Finite-size gap criteria for a 4-state chain with a matrix-product ground state

On an infinite chain with the states |0⟩, |1⟩, |2⟩, |3⟩, Ω has amplitudes ⋯A(s₁)A(s₂)⋯, where
A(0) = [[0,0], [1,0]]
A(1) = [[1,2], [0,0]]
A(2) = [[2,0], [0,0]]
A(3) = [[0,1], [1,1]]
In H = Σhᵢ, each h projects 2 adjacent sites on the kernel of their density matrix in Ω. Bound the bulk gap Δ.

All bounds are rounded outwards (lower ones down, upper ones up). The percentage width comes from the printed bounds.

The entries of A(s₁)A(s₂) give the 2-site states that occur in Ω:
(1,1): 2|10⟩ + |11⟩ + 2|12⟩ + 2|13⟩ + 2|21⟩ + 4|22⟩ + |30⟩ + |33⟩
(1,2): 2|11⟩ + 3|13⟩ + 4|21⟩ + 2|23⟩ + |33⟩
(2,1): |01⟩ + 2|02⟩ + |30⟩ + |31⟩ + 2|32⟩ + |33⟩
(2,2): 2|01⟩ + |03⟩ + 2|31⟩ + 2|33⟩
They span 4 of 16 dimensions. Products of length 1 span all 2×2 matrices and 2 sites have exactly 4 zero-energy states. So on any longer stretch those differ only by their end indices, and Ω is the infinite chain's only one. The range of h is the orthogonal complement, spanned by these vectors:
|00⟩
|20⟩
|01⟩ − |31⟩; |02⟩ − |32⟩; |10⟩ − |12⟩; |10⟩ + |12⟩ − |22⟩; |01⟩ − |11⟩ + |13⟩ − |33⟩; |01⟩ + |11⟩ + |13⟩ − |21⟩ − |33⟩; |01⟩ + |10⟩ + |11⟩ − |13⟩ + |23⟩ − |33⟩; |02⟩ + |10⟩ − 2|30⟩; |10⟩ − |21⟩ + 2|23⟩; |01⟩ − 2|03⟩ + |10⟩ − |11⟩ + |23⟩ − |30⟩

H² is H plus anticommutators, and only those of overlapping terms can be negative. Projectors obey {h₁,h₂} ≥ −c(h₁ + h₂), where c² is the largest eigenvalue x < 1 of h₁h₂. Its distinct blocks with such an x above 0:
On the 62 states connected to |001⟩ h₁ and h₂ have ranks 46 and 46; x = 0.1149
So c ≤ 0.339: H² ≥ (1 − 2c)H gives Δ ≥ 0.322.

Finite-size criteria. Let εₘ be the least nonzero level of m consecutive terms. Here ε₄ ≥ 0.6387, so for weights wⱼ the translates of (Σwⱼhⱼ)² sum to at least ε₄(Σwⱼ)²H/4, by Cauchy–Schwarz. That sum counts the products of terms n apart with weight qₙ = Σwⱼwⱼ₊ₙ. Compared with q₁H², it lacks only products of commuting terms, which are ≥ 0, and h² = h bounds its excess.
Knabe's flat weights: w = (1, 1, 1, 1), q = (4, 3, 2, 1), so 3H² + H ≥ (4²/4)·0.6387H, and Δ ≥ 0.518.
Gosset and Mozgunov's j(m + 1 − j): w = (2, 3, 3, 2), q = (26, 21, 12, 4), so 21H² + 5H ≥ (10²/4)·0.6387H, and Δ ≥ 0.522.

The transfer map E(X) = ΣA(s)XA(s)ᵀ is [[5,2,2,5], [0,0,1,1], [0,1,0,1], [2,1,1,1]] on X₁₁,X₁₂,X₂₁,X₂₂. From (x + 1)²(x − 1)(x − 7) = 0 its top eigenvalue is λ = 7, with left eigenvector L = [[2,1], [1,2]] and right R = [[17,1], [1,6]]. The next in modulus is 1, so the correlation length is 0.514.

One site has density matrix [[34,19,34,37], [19,90,76,58], [34,76,136,40], [37,58,40,76]]/336. A single mode Σₓe^(ikx)(Oₓ − ⟨O⟩)Ω is orthogonal to Ω, so Δ is at most its energy f/S, where f and S are the Fourier sums over all x of ⟨O₀†HOₓ⟩ and of the connected Cₓ = ⟨O₀†Oₓ⟩. Cₓ and S come from unrounded values. The 9 best distinct bounds from the |s⟩⟨t|, with k the best multiple of π/2 or π/3 for each O:
O | ⟨O⟩ | C₀, C₁, C₂ | f | k | S | Δ ≤
|1⟩⟨1| | 15/56 | 615/3136, −15/448, −15/21952 | 0.277 − 0.0791 cos k | π | 825/3136 | 1.36
|2⟩⟨0| | 17/168 | 0.0910, −0.0102, −0.00198 | 0.117 − 0.0145 cos k | 2π/3 | 0.103 | 1.21
|2⟩⟨1| | 19/84 | 0.217, 95/7056, −0.00500 | 0.2468 + 0.08112 cos k | π | 421/2352 | 0.926
|2⟩⟨2| | 17/42 | 425/1764, 17/252, 17/12348 | 0.263 + 0.121 cos k | 0 | 0.381 | 1.01
|2⟩⟨3| | 5/42 | 187/882, −11/882, 55/6174 | 0.277 + 0.00332 cos k | π | 451/1764 | 1.08
|3⟩⟨0| | 37/336 | 0.0891, −25/2304, 0.00233 | 0.120 − 0.0128 cos k | π | 0.116 | 1.15
|3⟩⟨1| | 29/168 | 0.238, 83/28224, 0.00501 | 0.294 + 0.0116 cos k | π | 0.242 | 1.17
|3⟩⟨2| | 5/42 | 689/1764, −11/882, 55/6174 | 0.487 − 0.0133 cos k | π | 383/882 | 1.16
|3⟩⟨3| | 19/84 | 0.175, 251/7056, 65/49392 | 0.237 + 0.0644 cos k | 0 | 0.250 | 1.21
Optimizing a plane wave of one tensor B that replaces the A's on 1, 2, 3, 4 sites (12, 48, 192, 768 parameters, 5 s) gives Δ ≤ 0.6299, 0.62938, 0.62936, 0.62936 at k = π.

The lower bounds from each length follow. A semidefinite program also finds a γ for which H² − γH splits into positive m-term pieces and positive distant products, so Δ ≥ γ.
m | largest matrix | εₘ ≥ | Knabe | Gosset–Mozgunov | unknowns in the program | γ | seconds
2 | 62 | 0.6610 | 0.322 | 0.322 | 57 | 0.609 | 0.07
3 | 254 | 0.6567 | 0.485 | 0.495 | 1713 | 0.62845 | 5
4 | 1022 | 0.6387 | 0.518 | 0.522 | – | not run | 1

So 0.62845 ≤ Δ ≤ 0.62936, a width of 0.14% of the upper bound.

Multiplying A(2) by t and rebuilding h gives these brackets, from γ on 3 terms and B on 3 sites:
t | correlation length | Δ
1/3 | 1.03 | 0.229 to 0.231
1/2 | 0.877 | 0.332 to 0.336
1 | 0.514 | 0.628 to 0.630
2 | 0.451 | 0.570 to 0.572
3 | 0.353 | 0.619 to 0.621
So t = 1 has a larger gap than t = 3, despite its longer correlation length.